A rational local energy for a Morse-like well

(a) A particle on the line has H = −d²/dx² + V with V = e^(−4x) − 4e^(−x) (ħ²/2m = 1). E₀ is its lowest energy. Bound E₀ by Barta's inequality, with a polynomial factor in the positive function, and by a trial state.
(b) As in (a), with V = 4e^(−4x) − 4e^(−x).

Bounds are rounded outwards (lower ones down, upper ones up). Gaps and percentages come from the rounded numbers as printed.

(a) Put y = e^(−x) > 0, so that y′ = −y and V = y⁴ − 4y.

If ψ > 0 and U = Hψ/ψ, the energy of any gψ is ∫ψ²(g′² + Ug²), so E₀ ≥ inf U.

Take ψ = φ = y^(5/4) e^(−7y/4). Then
  ψ′/φ = 7y/4 − 5/4
  ψ″/φ = 49y²/16 − 49y/8 + 25/16
  U = y⁴ − 49y²/16 + 17y/8 − 25/16
  U + 25/16 = y⁴ − 49y²/16 + 17y/8 = y²(y − 1)² + 2y(y − 65/64)² + 127y/2048 ≥ 0
so E₀ ≥ −25/16 > −1.57.

Take ψ = (1 + 9y/4)φ with φ = y e^(−9y/4). Then
  ψ′/φ = 81y²/16 − 9y/4 − 1
  ψ″/φ = 729y³/64 − 81y²/4 + 9y/4 + 1
  U = (9y⁵/4 + y⁴ − 729y³/64 + 45y²/4 − 25y/4 − 1)/(1 + 9y/4)
  (9y + 4)(U + 21/16) = 9y⁵ + 4y⁴ − 729y³/16 + 45y² − 211y/16 + 5/4 = (y − 1)²[(y − 1/4)²(9y + 95/6) + (32/3)(y − 5/32)²] + y³/8 + 3y²/8 ≥ 0
so E₀ ≥ −21/16 > −1.32.

Upper bound, from the last function. Averaging over the normalized φ², ⟨yⁿ⁺¹⟩/⟨yⁿ⟩ = 2(n + 2)/9, so ⟨y⟩ = 4/9, ⟨y²⟩ = 8/27, ⟨y³⟩ = 64/243, ⟨y⁴⟩ = 640/2187, ⟨y⁵⟩ = 2560/6561 and ⟨y⁶⟩ = 35840/59049. Then
  norm = ⟨81y²/16 + 9y/2 + 1⟩ = 3/2 + 2 + 1 = 9/2
  kinetic = ⟨6561y⁴/256 − 729y³/32 − 81y²/16 + 9y/2 + 1⟩ = 15/2 − 6 − 3/2 + 2 + 1 = 3
  potential = ⟨81y⁶/16 + 9y⁵/2 + y⁴ − 81y³/4 − 18y² − 4y⟩ = 2240/729 + 1280/729 + 640/2187 − 16/3 − 16/3 − 16/9 = −16016/2187
and E₀ ≤ (3 − 16016/2187)/(9/2) < −0.96.

So −1.32 ≤ E₀ ≤ −0.96, a gap of 33% of the binding energy. Numerically (uncertified) E₀ ≈ −1.102. On the same scale the lower bounds −1.57 and −1.32 miss it by 42% and 20%, and the upper by 13%.

(b) Put y = e^(−x) > 0, so that y′ = −y and V = 4y⁴ − 4y.

Take ψ = φ = y^(5/6) e^(−13y/6). Then
  ψ′/φ = 13y/6 − 5/6
  ψ″/φ = 169y²/36 − 52y/9 + 25/36
  U = 4y⁴ − 169y²/36 + 16y/9 − 25/36
  U + 5/6 = 4y⁴ − 169y²/36 + 16y/9 + 5/36 = (y − 2/3)²(4y² + 16y/3 + 11/324) + (49/81)(y − 19/42)² ≥ 0
so E₀ ≥ −5/6 > −0.834.

Take ψ = (1 + 5y/2)φ with φ = y^(2/3) e^(−3y). Then
  ψ′/φ = 15y²/2 − 7y/6 − 2/3
  ψ″/φ = 45y³/2 − 47y²/2 − y/18 + 4/9
  U = (10y⁵ + 4y⁴ − 45y³/2 + 27y²/2 − 71y/18 − 4/9)/(1 + 5y/2)
  (5y + 2)(U + 19/30) = 20y⁵ + 8y⁴ − 45y³ + 27y² − 85y/18 + 17/45 = (y − 2/3)²[(6137/320)(y − 4/19)² + 20y³ + 4939y²/320] + 13y⁴/240 + 121y³/360 ≥ 0
so E₀ ≥ −19/30 > −0.634.

Upper bound. The mean energy of any trial state is at least E₀. Take ψ = φ = y e^(−3y), so that ψ′/φ = 3y − 1. Averaging over the normalized φ², ⟨yⁿ⁺¹⟩/⟨yⁿ⟩ = (n + 2)/6, so ⟨y⟩ = 1/3, ⟨y²⟩ = 1/6 and ⟨y⁴⟩ = 5/54. Then
  kinetic = ⟨9y² − 6y + 1⟩ = 3/2 − 2 + 1 = 1/2
  potential = ⟨4y⁴ − 4y⟩ = 10/27 − 4/3 = −26/27
and E₀ ≤ 1/2 − 26/27 = −25/54 < −0.462.

So −0.634 ≤ E₀ ≤ −0.462, a gap of 35% of the binding energy. Numerically (uncertified) E₀ ≈ −0.4874. On the same scale the lower bounds −0.834 and −0.634 miss it by 71% and 30%, and the upper by 5.2%.